A ground-state bootstrap for a spin-½ chain with XXZ, YZY and ZZ terms

Each site n ∈ ℤ has a spin ½, with Pauli matrices Xₙ, Yₙ, Zₙ, and

H = Σₙ [−XₙXₙ₊₁Zₙ₊₂ + 0.25 YₙZₙ₊₁Yₙ₊₂ − 0.25 ZₙZₙ₊₁].

Without a trial state, bound ⟨YₙYₙ₊₁⟩ and the energy per site, e, in every translation-invariant ground state.

Bounds are rounded outwards (lower ones down, upper ones up). Widths and percentages come from the printed bounds.

A ground state is stationary and no local operator A can lower its energy, so ⟨[H, A]⟩ = 0 and ⟨A†[H, A]⟩ ≥ 0. Here

[H, Xₙ] = 2i(−0.25Zₙ₋₁Yₙ − 0.25YₙZₙ₊₁ − Xₙ₋₂Xₙ₋₁Yₙ − 0.25Yₙ₋₂Zₙ₋₁Zₙ + 0.25Yₙ₋₁YₙYₙ₊₁ − 0.25ZₙZₙ₊₁Yₙ₊₂),
[H, Yₙ] = 2i(0.25Zₙ₋₁Xₙ + 0.25XₙZₙ₊₁ + Xₙ₋₂Xₙ₋₁Xₙ − Xₙ₋₁ZₙZₙ₊₁ − 0.25Yₙ₋₁XₙYₙ₊₁ − ZₙXₙ₊₁Zₙ₊₂),
[H, Zₙ] = 2i(0.25Yₙ₋₂Zₙ₋₁Xₙ + Xₙ₋₁YₙZₙ₊₁ + 0.25XₙZₙ₊₁Yₙ₊₂ + YₙXₙ₊₁Zₙ₊₂).

A semidefinite program over locally translation-invariant density matrices on four spins gives only ⟨YₙYₙ₊₁⟩ ≥ −1. Each line adds one equation, or the real part of one inequality, rescaled and with its strings translated to the origin. It was picked for its gain and brevity, from up to 12 violated ones tried at that step. Its value at the previous optimum and the program's new bound follow.
- A = Z₂ + Z₁Z₂: ⟨Y₁Y₃ − 8X₁X₂Z₃ + 3Y₁Z₂Y₃ − 4Z₁X₂X₃Z₄ + Z₁Y₂Z₃Y₄⟩ ≤ 0 (was 2.56), and still ⟨YₙYₙ₊₁⟩ ≥ −1.
- A = X₂ − iY₂ + iZ₁Y₂: ⟨2Z₁ + 8X₁X₂ + 6Z₁Z₂ − 2Y₁Y₃ − 2Z₁Z₃ + 20X₁X₂Z₃ − 5Y₁Z₂Y₃ − 2Z₁Z₂Z₃ − 8Z₁X₂X₃Z₄⟩ ≥ 2 (was −7.54), and now ⟨YₙYₙ₊₁⟩ ≥ −0.988.
- A = X₁ − 2X₂ − 2iZ₁Y₂: ⟨4X₁X₂ + 4Y₁Y₂ + 18Z₁Z₂ − 8Z₁Z₃ + 36X₁X₂Z₃ + 4Y₁Y₂Z₃ − 19Y₁Z₂Y₃ + 4Z₁Y₂Y₃ + 4Y₁Z₂Y₄⟩ ≥ 8 (was 3.07), and now ⟨YₙYₙ₊₁⟩ ≥ −0.969.
- A = Y₁X₂: ⟨Y₁Y₂ − 4Z₁Z₃ − Y₁Y₂Z₃ + Z₁X₂X₃ + 4X₁X₂X₃X₄ − Y₁Z₂Z₃Y₄⟩ = 0 (was −1.55), and now ⟨YₙYₙ₊₁⟩ ≥ −0.963.

Starting afresh from ⟨YₙYₙ₊₁⟩ ≤ 1:
- A = Y₁X₂: ⟨Y₁Y₂ − 4Z₁Z₃ − Y₁Y₂Z₃ + Z₁X₂X₃ + 4X₁X₂X₃X₄ − Y₁Z₂Z₃Y₄⟩ = 0 (was −0.56), and still ⟨YₙYₙ₊₁⟩ ≤ 1.
- A = 2X₂ − iY₂ + 2iZ₁Y₂: ⟨4Z₁ + 16X₁X₂ + 18Z₁Z₂ − 4Y₁Y₃ − 8Z₁Z₃ + 44X₁X₂Z₃ − 17Y₁Z₂Y₃ − 4Z₁Z₂Z₃ − 16Z₁X₂X₃Z₄⟩ ≥ 8 (was −8.00), and now ⟨YₙYₙ₊₁⟩ ≤ 0.943.
- A = X₁Y₂: ⟨Y₁Y₂ − 4Z₁Z₂ + 4X₁X₃ + X₁X₂Z₃ − Z₁Y₂Y₃ − 4X₁X₂Y₃Y₄ − 4X₁Z₂X₃Z₄ − Y₁Z₂Z₃Y₄⟩ = 0 (was 0.25), and now ⟨YₙYₙ₊₁⟩ ≤ 0.935.
- A = 2X₂ + 2Z₁X₂ + iZ₁Y₂: ⟨18Z₁Z₂ − 8Y₁Y₃ − 4Z₁Z₃ + 36X₁X₂Z₃ − 25Y₁Z₂Y₃ + 8Z₁Z₂Z₃ + 4Y₁Z₂Y₃Z₄ − 8Z₁Y₂Z₃Y₄⟩ ≥ 4 (was 3.00), and now ⟨YₙYₙ₊₁⟩ ≤ 0.933.

Starting afresh from e ≤ 0.844:
- A = Y₁ − 2iX₁Z₂: ⟨10Z₁Z₂ − 4Z₁Z₃ + 60X₁X₂Z₃ + 16Y₁Y₂Z₃ − 13Y₁Z₂Y₃ − 16X₁X₂Z₄⟩ ≥ 4 (was −70.63), and now e ≤ 0.304.
- A = X₁Y₂ + 3Y₁X₂: ⟨5Z₁Z₂ + 3Z₁Z₃ + 22X₁X₂Z₃ − 6Y₁Y₂Z₃ − 5Y₁Z₂Y₃ + 6X₁X₂Z₄⟩ ≥ 0 (was −15.44), and now e ≤ 0.052.
- A = X₂ + 2iZ₁Y₂: ⟨10Z₁Z₂ − 4Z₁Z₃ + 20X₁X₂Z₃ − 7Y₁Z₂Y₃⟩ ≥ 4 (was −9.68), and now e ≤ −0.053.

The state may be averaged over complex conjugation and over the Pauli strings that commute with H, which settles many equations. With the remaining ones that fit the window (for single strings A within it), and the inequalities of all A on k adjacent spins, the bounds are as follows. Widths are those of e, relative to the estimate |e| ≈ 0.67088 from the trial state below.

spins | k | equations | ⟨YₙYₙ₊₁⟩ | e | width / |e| | time
3 | 1 | 0 | −1 to 1 | −1.061 to 0.001 | 158% | 0.07 s
4 | 2 | 2 | −0.930 to 0.892 | −0.877 to −0.123 | 112% | 0.1 s
5 | 3 | 10 | −0.636 to 0.659 | −0.694 to −0.428 | 40% | 0.7 s
6 | 3 | 44 | −0.590 to 0.637 | −0.691 to −0.432 | 39% | 6 s

A matrix-product state of bond dimension 32 has ⟨YₙYₙ₊₁⟩ = −0.4311 and proves e ≤ −0.67088. On six spins:

conditions | ⟨YₙYₙ₊₁⟩
equations only | −0.894 to 0.895
equations, k = 1 | −0.854 to 0.869
equations, k = 2 | −0.756 to 0.778
equations, k = 3 | −0.590 to 0.637
e ≤ −0.67088 only | −0.583 to 0.102
equations, k = 3, e ≤ −0.67088 | −0.517 to 0.063

The interval from commutators, of width 1.227, is 1.8 times wider than the one from the trial energy, of width 0.685. On six spins positivity alone gives e ≥ −0.691, and commutators add nothing to these digits. Without a trial state, the best bounds are −0.590 ≤ ⟨YₙYₙ₊₁⟩ ≤ 0.637 and −0.691 ≤ e ≤ −0.432. They come from the first table's row for six spins. The programs' certificates are not printed.